Borromean windows of AABB and its parts, in Morse wells

Particles move in the three-dimensional continuum at zero total momentum, with H = Σkᵢpᵢ² + gΣxᵢⱼ v(rᵢⱼ), p = −i∇ and v(r) = exp(−2r) − exp(−r). Here k = ħ²/2m is 1 for A and 1/10 for B, and x is 0 for AA, 1 for AB and 0 for BB. Like particles are bosons. For AAB, ABB and AABB, numbered as written, bound the critical g above which H has negative spectrum. Which can be bound while none of their parts is?

Bounds are rounded outwards (lower ones down, upper ones up), which can only narrow a proved window. The table's ratios come from the printed bounds, and are also rounded outwards.

Counting nodes at zero energy shows that p² + gv first binds at g₀ ∈ [1.8283, 1.8284]. So a pair binds at g₀(kᵢ + kⱼ)/x, which is in [2.011, 2.012] for AB.
If the kinetic energy T is at least Σaᵢⱼpᵢⱼ², with each pᵢⱼ conjugate to rᵢⱼ, then H ≥ 0 for g ≤ g₀ min(a/x). The naive shares (kᵢ + kⱼ)/(number of bodies − 1) drop each pair's overall motion, and Hall and Post's (kᵢ + kⱼ)(mᵢ + mⱼ)/Σm do not. Better still, take a simplex with squared edges Dᵢⱼ, put (Dⱼₗ − Dᵢₗ)/2Dᵢⱼ of each spectator's pₗ into pᵢⱼ, match T whenever pᵢ = −pⱼ and the rest vanish, and tune D until a is nearly proportional to x. Shares and their equations are exact rationals, used unrounded, and decimals of a/x are rounded down. In the other direction, a trial state has negative energy above g = ⟨T⟩/⟨−Σxv⟩.

AAB. For AB, the naive a/x = 11/20 gives 1.005, and Hall and Post's 1.008 gives 1.842. Edges D₁₂ = 61 and D₁₃ = 32 give p₁₂ = (p₁ − p₂)/2 and p₁₃ = (p₁ − p₃)/2 − (29/64)p₂. Matching needs
a₁₂ + 1.8169 a₁₃ ≈ 2
(1/4) a₁₂ + 1.0022 a₁₃ ≈ 1.1
so T ≈ 0.01060 p₁₂² + 1.095 (p₁₃² + p₂₃²). Now a/x ≥ 1.094, and nothing binds up to 2.000. A Gaussian with ⟨r²⟩ ≈ (37.1, 19.4) has ⟨T⟩ ≤ 0.2543 and ⟨Σxv⟩ ≤ −0.08534, so its energy is negative from g = 2.980.

ABB. For AB, the naive a/x = 11/20 gives 1.005, and Hall and Post's 0.5761 gives 1.053. Edges D₁₂ = 14 and D₂₃ = 10 give p₁₂ = (p₁ − p₂)/2 − (1/7)p₃ and p₂₃ = (p₂ − p₃)/2. Matching needs
1.4133 a₁₂ + (1/4) a₂₃ ≈ 1.1
(25/98) a₁₂ + a₂₃ = 0.2
so T ≈ 0.7781 (p₁₂² + p₁₃²) + 0.001512 p₂₃². Now a/x ≥ 0.7780, and nothing binds up to 1.422. A Gaussian with ⟨r²⟩ ≈ (19.4, 13.9) has ⟨T⟩ ≤ 0.1805 and ⟨Σxv⟩ ≤ −0.08533, so its energy is negative from g = 2.116.

AABB. For AB, the naive a/x = 11/30 gives 0.670, and Hall and Post's 11/20 gives 1.005. Edges D₁₂ = 98, D₁₃ = 58 and D₃₄ = 31 give p₁₂ = (p₁ − p₂)/2, p₁₃ = (p₁ − p₃)/2 − (10/29)p₂ − (27/116)p₄ and p₃₄ = (p₃ − p₄)/2. Matching needs
a₁₂ + 2.8549 a₁₃ ≈ 2
(1/4) a₁₂ + 1.5736 a₁₃ + (1/4) a₃₄ ≈ 1.1
0.2857 a₁₃ + a₃₄ ≈ 0.2
so T ≈ 0.008408 p₁₂² + 0.6976 (p₁₃² + p₁₄² + p₂₃² + p₂₄²) + 0.0007164 p₃₄². Now a/x ≥ 0.6975, and nothing binds up to 1.275. A Gaussian with ⟨r²⟩ ≈ (32.9, 19.4, 10.4) has ⟨T⟩ ≤ 0.3239 and ⟨Σxv⟩ ≤ −0.1706, so its energy is negative from g = 1.899.

Sums of correlated Gaussians (their number and time in brackets) give upper bounds. A cluster also has negative spectrum once any part of it does, which gives the better upper bound 2.012 for AAB (from AB). The last column is the critical g relative to the g at which one of the cluster's pairs first binds, so it is at most 1.
cluster | critical g ≥ | ≤, small basis | ≤, large basis | ratio
AAB | 2.000 | 2.018 (8, 0.1 s) | 2.013 (32, 1.5 s) | [0.994, 1.000]
ABB | 1.422 | 1.691 (8, 0.1 s) | 1.687 (32, 1.9 s) | [0.706, 0.839]
AABB | 1.275 | 1.545 (10, 0.6 s) | 1.542 (48, 16 s) | [0.633, 0.767]
For AAB no window below the pair's 2.011 is proved. ABB is bound with no bound part for 1.687 < g ≤ 2.011. AABB has negative spectrum before any pair does, but ABB is only excluded up to 1.422, so which of them binds first is undecided.